Ground-state bootstrap of an anharmonic well in a magnetic field

A spinless particle of unit mass and charge moves in ℝ², with ħ = 1, in a uniform field B = 2 across the plane. H = ½(p − A)² + V, with A = ½B(−y, x) and
  V = −2x² + x⁴ + 0.5y² + 0.25y⁴ − 0.5x³ − 0.25xy².
Bound the ground energy E₀ on both sides.

Bounds, including those on V and trial energies, are rounded outwards (lower ones down, upper ones up). Widths, growth factors and percentages come from the printed numbers, and keep two significant digits.

Expanded,
  H = 0.5p_x² + 0.5p_y² − xp_y + yp_x + x⁴ + 0.25y⁴ − 0.5x³ − 0.25xy² − 1.5x² + y².
Means are averaged over the symmetry y → −y with complex conjugation. The equations of motion are
  i[H, x] = p_x + y
  i[H, y] = p_y − x
  i[H, p_x] = p_y − 4x³ + 1.5x² + 0.25y² + 3x
  i[H, p_y] = −p_x − y³ + 0.5xy − 2y
and stationarity gives
  O = y: ⟨p_y⟩ − ⟨x⟩ = 0
  O = p_x: ⟨p_y⟩ − 4⟨x³⟩ + 1.5⟨x²⟩ + 0.25⟨y²⟩ + 3⟨x⟩ = 0
  O = xy: ⟨xp_y⟩ + ⟨yp_x⟩ − ⟨x²⟩ + ⟨y²⟩ = 0
  O = xp_x: ⟨p_x²⟩ + ⟨xp_y⟩ + ⟨yp_x⟩ − 4⟨x⁴⟩ + 1.5⟨x³⟩ + 0.25⟨xy²⟩ + 3⟨x²⟩ = 0
  O = yp_y: ⟨p_y²⟩ − ⟨xp_y⟩ − ⟨yp_x⟩ − ⟨y⁴⟩ + 0.5⟨xy²⟩ − 2⟨y²⟩ = 0
No operator lowers the ground energy, so ⟨O†[H, O]⟩ ≥ 0:
  O = x − iy: −⟨xp_y⟩ + ⟨yp_x⟩ + ⟨x²⟩ + ⟨y²⟩ + 1 ≥ 0
  O = p_x + ip_y: −⟨p_x²⟩ − ⟨p_y²⟩ + 4⟨x³p_y⟩ − ⟨y³p_x⟩ − 1.5⟨x²p_y⟩ + 0.5⟨xyp_x⟩ − 0.25⟨y²p_y⟩ − 3⟨xp_y⟩ − 2⟨yp_x⟩ + 6⟨x²⟩ + 1.5⟨y²⟩ − 1.75⟨x⟩ − 0.5 ≥ 0
  O = p_x − ip_y: ⟨p_x²⟩ + ⟨p_y²⟩ − 4⟨x³p_y⟩ + ⟨y³p_x⟩ + 1.5⟨x²p_y⟩ − 0.5⟨xyp_x⟩ + 0.25⟨y²p_y⟩ + 3⟨xp_y⟩ + 2⟨yp_x⟩ + 6⟨x²⟩ + 1.5⟨y²⟩ − 1.75⟨x⟩ − 0.5 ≥ 0
  O = p_x − ix: −⟨p_x²⟩ + ⟨xp_y⟩ − ⟨yp_x⟩ − 4⟨x⁴⟩ + 1.5⟨x³⟩ + 0.25⟨xy²⟩ + 9⟨x²⟩ − 1.5⟨x⟩ − 1 ≥ 0
  O = p_y − iy: −⟨p_y²⟩ + ⟨xp_y⟩ − ⟨yp_x⟩ − ⟨y⁴⟩ + 0.5⟨xy²⟩ − 0.5⟨y²⟩ − 0.25⟨x⟩ + 1.5 ≥ 0
Products of x and p are Weyl-ordered.

The lowest Landau level and V ≥ −1.671, which a sum of squares proves, give E₀ ≥ −0.671. With mixed moments, H equals −0.04 + v†Gv, where the positive pivots of G's Gaussian elimination show that it is a sum of squares:
  v = (p_y, ip_x, y², x², iy, x, 1), G = [0.5, −0.3933, 0, 0, −0.7247, −0.5, 0; −0.3933, 0.5, −0.1562, 0.286, 0.5, 0.405, −0.2796; 0, −0.1562, 0.25, 0, 0.0578, −0.125, −0.0419; 0, 0.286, 0, 1, −0.1055, −0.25, −1.065; −0.7247, 0.5, 0.0578, −0.1055, 1.0838, 0.7205, 0.103; −0.5, 0.405, −0.125, −0.25, 0.7205, 0.63, 0.286; 0, −0.2796, −0.0419, −1.065, 0.103, 0.286, 1.1697], pivots ≈ 0.50, 0.19, 0.12, 0.12, 0.0077, 0.0027, 0.028
So E₀ ≥ −0.04.

By themselves, squares O†O with O above weight 2 add nothing, since their leading terms can't cancel. They count in the rows that impose both ⟨O†O⟩ ≥ 0 and ⟨O†[H, O]⟩ ≥ 0. The weights are 1 for x and y and 2 for each momentum. The table has the least and greatest ⟨H⟩ that the constraints allow, for all O up to a weight, from exactly checked semidefinite duals. The width between them is relative to E₀ − min V ≈ 2.12.

constraints | free moments | lower | upper | width | seconds
squares only | 16 | 0.005 | none | — | 0.02
both, weight 2 | 13 | 0.005 | 1.23 | 0.58 | 0.05
both, weight 3 | 27 | 0.435 | 0.86 | 0.20 | 0.1
both, weight 4 | 43 | 0.45005 | 0.4553 | 0.0025 | 0.5
both, weight 5 | 70 | 0.45019501 | 0.4502029 | 3.7×10⁻⁶ | 2
both, weight 6 | 99 | 0.45019573 | 0.45019576 | 1.4×10⁻⁸ | 12

A trial state with 46 oscillator states a mode gives E₀ ≤ 0.45019575. With constraints left out at weight 4, each bound's distance from the opposite end of the best interval, [0.45019573, 0.45019575], grows by the factor in brackets:

restriction | lower | upper
momenta appear in no product | 0.376 (×510) | 1.22 (×150)
no product of two momenta | 0.44925 (×6.5) | 0.57 (×23)
no O above weight 2 mixes variables | 0.4489 (×8.9) | 0.513 (×12)
⟨O†[H, O]⟩ ≥ 0 only to weight 3, stationarity kept | 0.440 (×70) | 0.85 (×78)
⟨O†O⟩ only to weight 3 | 0.4481 (×14) | 0.67 (×43)

With ⟨H⟩ at most the trial state's energy, the constraints bound other means, beside uncertified values.

mean of | certified at weight 4 | an optimum with squares only
L = xp_y − yp_x | [0.8793, 0.8856] | 0.53
x² + y² | [1.4116, 1.4152] | 1.36
x | [0.9125, 0.9164] | 0.20
x² − y² | [0.7249, 0.7267] | 0.83
(x² + y²)² | [2.9296, 2.9397] | 2.02

The trial states (x + iy)ᵐ exp(−(x² + y²)/4v) have energies
  m = 0: 0.25/v − 0.5v + 3.75v² ≤ 0.999 at v = 0.35
  m = 1: 0.5/v − 1 − v + 11.25v² ≤ 1.380 at v = 0.3
At B = 0, weight 4 and a trial state put the ground energy in [0.14879, 0.14963], so the diamagnetic shift is in [0.300565, 0.301406]. Keeping the zero-field state adds B²⟨x² + y²⟩/8 ≈ 0.687, which is 130% above the shift's upper bound. In other fields, at weight 4:

B | E₀ | ⟨xp_y − yp_x⟩
1 | [0.232, 0.252] | [0.364, 0.389]
3 | [0.7485, 0.7501] | [1.5243, 1.5296]
4 | [1.09828, 1.09896] | [2.2206, 2.2231]